The order of the low levels of two electrons on charges 3/2, 3/2 and 1/2 (line, R = 1.25 bohr)

Two electrons move in the continuum around fixed point charges: X(1), X(2) and X(3) lie on a line in that order, with spacing R, where R = 1.25. In atomic units Ĥ = h₁ + h₂ + 1/r₁₂, with h = −∇²/2 − (3/2)/r_X(1) − (3/2)/r_X(2) − (1/2)/r_X(3). Energies omit the Coulomb energy among the centres, (3/4)/1.25 + (9/4)/1.25 + (3/4)/2.5 = 2.7. The point group is C∞v, of whose rotations about the z axis only multiples of 45° are used to sort the states. Levels are numbered 1¹Σ⁺, 2¹Σ⁺, … in each sector. How much of their order can be proved?

Bounds are rounded outwards (lower ones down, upper ones up). Gaps come from the printed numbers.

The states of h below −0.297 are counted by the eigenvalues above 1 of its Birman–Schwinger kernel. Expanding that in 1518 Sturmians, with a bound on the rest, shows that eigenvalue number 31 is at most 0.952, so there are only 30: 10×σ + 6×π + 3×δ + φ. Gaussian orbitals |i⟩ approximate those, and 3×σ + 2×π more allow for correlation. Bounds on their residuals prove h ≥ Σ eᵢ|i⟩⟨i| − 0.297(1 − P), where P projects on all 37. These are the main ones used below, with their radius about the centre of charge, their mean inverse distance from each kind of centre (which shows where they sit) and their e:

orbital | √⟨r²⟩ | ⟨1/r_X(1)⟩ | ⟨1/r_X(2)⟩ | ⟨1/r_X(3)⟩ | e
1σ | 1.01 | 1.22 | 1.42 | 0.61 | −2.8459
2σ | 1.47 | 1.16 | 1.01 | 0.71 | −1.8174
1π | 2.01 | 0.59 | 0.63 | 0.46 | −1.1972
3σ | 2.64 | 0.46 | 0.63 | 0.56 | −1.0563
4σ | 3.0 | 0.52 | 0.45 | 0.53 | −0.8008
5σ | 3.6 | 0.41 | 0.39 | 0.33 | −0.7079
2π | 3.2 | 0.39 | 0.39 | 0.39 | −0.6901
1δ | 3.5 | 0.33 | 0.34 | 0.30 | −0.6252
3π | 4.5 | 0.30 | 0.32 | 0.26 | −0.5806
6σ | 5.3 | 0.25 | 0.30 | 0.27 | −0.5256

Without repulsion a configuration has its bare energy, the sum of its e. A state with an electron outside P is only known to lie above −2.8459 − 0.297 = −3.1429, a ceiling on every bound from these orbitals. Bazley's projection restores part of the repulsion: by Cauchy–Schwarz, 1/r₁₂ is at least the operator that is (Q r₁₂ Q)⁻¹ on a set Q of configurations and 0 elsewhere, so that replacement lowers every level. Here Q holds all 1369 products, and the true Ĥ in the same space gives upper bounds (29 s). Each gap is relative to the level's distance below the one-electron ion at −2.846.

level | leading configuration (uncertified) | its bare energy | lower | upper | gap
1¹Σ⁺ | (1σ)² 96% | −2.8459 − 2.8459 = −5.6918 | −4.809 | −4.761 | 2.5%
1³Σ⁺ | 1σ 2σ 98% | −2.8459 − 1.8174 = −4.6633 | −4.091 | −4.079 | 0.97%
2¹Σ⁺ | 1σ 2σ 87% | −2.8459 − 1.8174 = −4.6633 | −3.830 | −3.777 | 5.7%
1³Π | 1σ 1π 94% | −2.8459 − 1.1972 = −4.0431 | −3.555 | −3.544 | 1.6%
2³Σ⁺ | 1σ 3σ 94% | −2.8459 − 1.0563 = −3.9022 | −3.501 | −3.495 | 0.92%
1¹Π | 1σ 1π 86% | −2.8459 − 1.1972 = −4.0431 | −3.498 | −3.475 | 3.7%
3¹Σ⁺ | 1σ 3σ 79% | −2.8459 − 1.0563 = −3.9022 | −3.445 | −3.422 | 4.0%
3³Σ⁺ | 1σ 4σ 72% | −2.8459 − 0.8008 = −3.6467 | −3.293 | −3.283 | 2.3%
4¹Σ⁺ | 1σ 4σ 72% | −2.8459 − 0.8008 = −3.6467 | −3.271 | −3.252 | 4.7%
4³Σ⁺ | 1σ 5σ 70% | −2.8459 − 0.7079 = −3.5538 | −3.236 | −3.226 | 2.6%
5¹Σ⁺ | 1σ 5σ 74% | −2.8459 − 0.7079 = −3.5538 | −3.231 | −3.217 | 3.8%
2³Π | 1σ 2π 83% | −2.8459 − 0.6901 = −3.5360 | −3.211 | −3.203 | 2.2%
2¹Π | 1σ 2π 81% | −2.8459 − 0.6901 = −3.5360 | −3.210 | −3.201 | 2.5%
1³Δ | 1σ 1δ 81% | −2.8459 − 0.6252 = −3.4711 | −3.180 | −3.171 | 2.8%
1¹Δ | 1σ 1δ 80% | −2.8459 − 0.6252 = −3.4711 | −3.180 | −3.169 | 3.4%
3³Π | 1σ 3π 76% | −2.8459 − 0.5806 = −3.4265 | −3.171 | −3.164 | 2.2%
3¹Π | 1σ 3π 60% | −2.8459 − 0.5806 = −3.4265 | −3.157 | −3.145 | 4.0%
5³Σ⁺ | 1σ 6σ 77% | −2.8459 − 0.5256 = −3.3715 | −3.151 | −3.145 | 2.0%

The same calculation puts every other level at −3.143 or above, so exactly 5·1 + 4·2 + 5·3 + 4·6 = 52 states lie lower, counting each level's spin and spatial degeneracy. The proved order is 1¹Σ⁺ < 1³Σ⁺ < 2¹Σ⁺ < 1³Π < {2³Σ⁺, 1¹Π} < 3¹Σ⁺ < 3³Σ⁺ < 4¹Σ⁺ < {4³Σ⁺, 5¹Σ⁺} < {2³Π, 2¹Π} < {1³Δ, 1¹Δ, 3³Π} < {3¹Π, 5³Σ⁺}, with overlapping enclosures in braces.

Separate Temple–Lehmann bounds with correlated Gaussians narrow 1¹Σ⁺ to [−4.7668965, −4.7668856], 1³Σ⁺ to [−4.0810603, −4.0810278], 2¹Σ⁺ to [−3.78635, −3.78601] and 1³Π to [−3.546196, −3.546018].

Where one configuration makes up at least half of both a triplet and a singlet of the same symmetry, the best of these enclosures test Hund's rule. The means are those of the pure configuration in each spin:

configuration | levels | ⟨r₁₂⟩ | ⟨1/r₁₂⟩ | singlet − triplet | lower level
1σ 2σ | 1³Σ⁺, 2¹Σ⁺ | 1.90, 1.33 | 0.609, 1.03 | [0.2946778, 0.2950503] | triplet
1σ 1π | 1³Π, 1¹Π | 2.19, 1.96 | 0.536, 0.665 | [0.048018, 0.071196] | triplet
1σ 3σ | 2³Σ⁺, 3¹Σ⁺ | 2.67, 2.60 | 0.438, 0.554 | [0.050, 0.079] | triplet
1σ 4σ | 3³Σ⁺, 4¹Σ⁺ | 2.93, 2.91 | 0.411, 0.458 | [0.012, 0.041] | triplet
1σ 5σ | 4³Σ⁺, 5¹Σ⁺ | 3.42, 3.40 | 0.353, 0.389 | [−0.005, 0.019] | undecided
1σ 2π | 2³Π, 2¹Π | 3.14, 3.13 | 0.378, 0.393 | [−0.007, 0.010] | undecided
1σ 1δ | 1³Δ, 1¹Δ | 3.45, 3.44 | 0.339, 0.345 | [−0.009, 0.011] | undecided
1σ 3π | 3³Π, 3¹Π | 4.32, 4.29 | 0.289, 0.321 | [0.007, 0.026] | triplet